Frustrating spins 1 and 7/2 on a sawtooth ring of 3 triangles

Sites 1, 3, 5 have spin s = 7/2; sites 2, 4, 6 have spin s = 1. H = Σ J Sᵢ·Sⱼ over 9 bonds:
J = 1 on 1–2, 1–6, 2–3, 3–4, 4–5, 5–6
J = x on 1–3, 1–5, 3–5
As x rises from 0, bound the first point x* at which the ground state's total spin changes.

Bounds are rounded outwards (lower ones down, upper ones up), and the intercepts and slopes of the states' lines are rounded up. Percentages come from the printed bounds.

Write H = A + xB. For x ≤ 0, Lieb–Mattis applies to the sublattices {1,3,5} and {2,4,6}, of spins 3×7/2 = 21/2 and 3×1 = 3, so S = 15/2. Let E be the lowest energy with S = 15/2, and F that of the other 13 sectors. Certified diagonalization (<0.1 s) gives, at x = 0:
S | multiplets | energy ≥ | slope ⟨B⟩ ≤
7/2 | 171 | −17.621 | −1.744
9/2 | 174 | −19.134 | 6.139
11/2 | 159 | −20.663 | 15.017
13/2 | 135 | −22.237 | 24.900
15/2 | 108 | −23.833 | 35.791
17/2 | 81 | −17.951 | 36.023
19/2 | 55 | −11.416 | 36.253
21/2 | 32 | −4.245 | 36.430
The 6 sectors left out have energy ≥ −16.188.

Split B into solvable pieces, with S(…) summing spins:
  0.5 S(1,3,5)² ≥ 0.5×(1/2)×(3/2) = 0.375
Subtract the squares' s(s+1) terms, 1.5×15.75 = 23.625. So B ≥ 0.375 − 23.625 = −23.25. By Weyl, F ≥ −22.237 − 23.25x while E's state at x = 0 gives E ≤ −23.832 + 35.791x, so x* ≥ 1.595/59.041 ≥ 0.0270.

E and F are concave, so they lie above their chords and below their states' lines ⟨A⟩ + x⟨B⟩. The spin holds while one of E's lines is under F's chords, and has changed once one of F's lines is under E's chords. A coarse scan first finds the spin changed at x = 0.5, so start there.
x = 0.5: E ≥ −6.689 with line −21.595 + 29.816x, and F ≥ −24.243 (S = 1/2) with line −13.549 − 21.386x.
  −23.832 + 35.791x minus F's chord is −1.595 at 0 and 18.3065 at 0.5, so x* ≥ 0.5×1.595/19.9015 ≥ 0.040.
  S = 13/2's line from x = 0, −22.236 + 24.9x, minus E's chord is 1.597 at 0 and −3.097 at 0.5, so x* ≤ 0.5×1.597/4.694 ≤ 0.18.
x = 0.1: E ≥ −20.267 with line −23.818 + 35.517x, and F ≥ −19.764 (S = 13/2) with line −22.217 + 24.539x.
  [0, 0.1] is safe: at worst, at 0.1, −20.266 < −19.764.
  −23.818 + 35.517x minus F's chord is −0.5023 at 0.1 and 18.1835 at 0.5, so x* ≥ 0.1 + 0.4×0.5023/18.6858 ≥ 0.110.
  −22.217 + 24.539x minus E's chord is 0.5039 at 0.1 and −3.2585 at 0.5, so x* ≤ 0.1 + 0.4×0.5039/3.7624 ≤ 0.154.
x = 0.17: E ≥ −17.79 with line −23.781 + 35.247x, and F ≥ −18.176 (S = 11/2) with line −20.58 + 14.145x.
  −23.781 + 35.247x minus F's chord is −0.4923 at 0.1 and 0.38699 at 0.17, so x* ≥ 0.1 + 0.07×0.4923/0.87929 ≥ 0.1391.
  −22.217 + 24.539x minus E's chord is 0.5039 at 0.1 and −0.25537 at 0.17, so x* ≤ 0.1 + 0.07×0.5039/0.75927 ≤ 0.1465.
x = 0.145: E ≥ −18.6719 with line −23.7979 + 35.353x, and F ≥ −18.6638 (S = 13/2) with line −22.1908 + 24.3251x.
  [0.1, 0.145] is safe: at worst, at 0.145, −18.671 < −18.664.
  −23.7979 + 35.353x minus F's chord is −0.007915 at 0.145 and 0.38811 at 0.17, so x* ≥ 0.145 + 0.025×0.007915/0.396025 ≥ 0.1454.
  −22.1908 + 24.3251x minus E's chord is 0.0082395 at 0.145 and −0.265533 at 0.17, so x* ≤ 0.145 + 0.025×0.0082395/0.2737725 ≤ 0.1458.

So 0.1454 ≤ x* ≤ 0.1458. The width is 0.28% of the lower end, and Weyl's bound reached 19% of that end. To first order in x, S = 13/2 would cross at (−22.237 + 23.833)/(35.791 − 24.9) ≈ 0.147. Classical spins start to cant near 0.143. Further diagonalization finds a ground state with S = 13/2 at x = 0.147; S = 1/2 at x = 0.5, 1, 1.5, 2, 3, 5 and 10.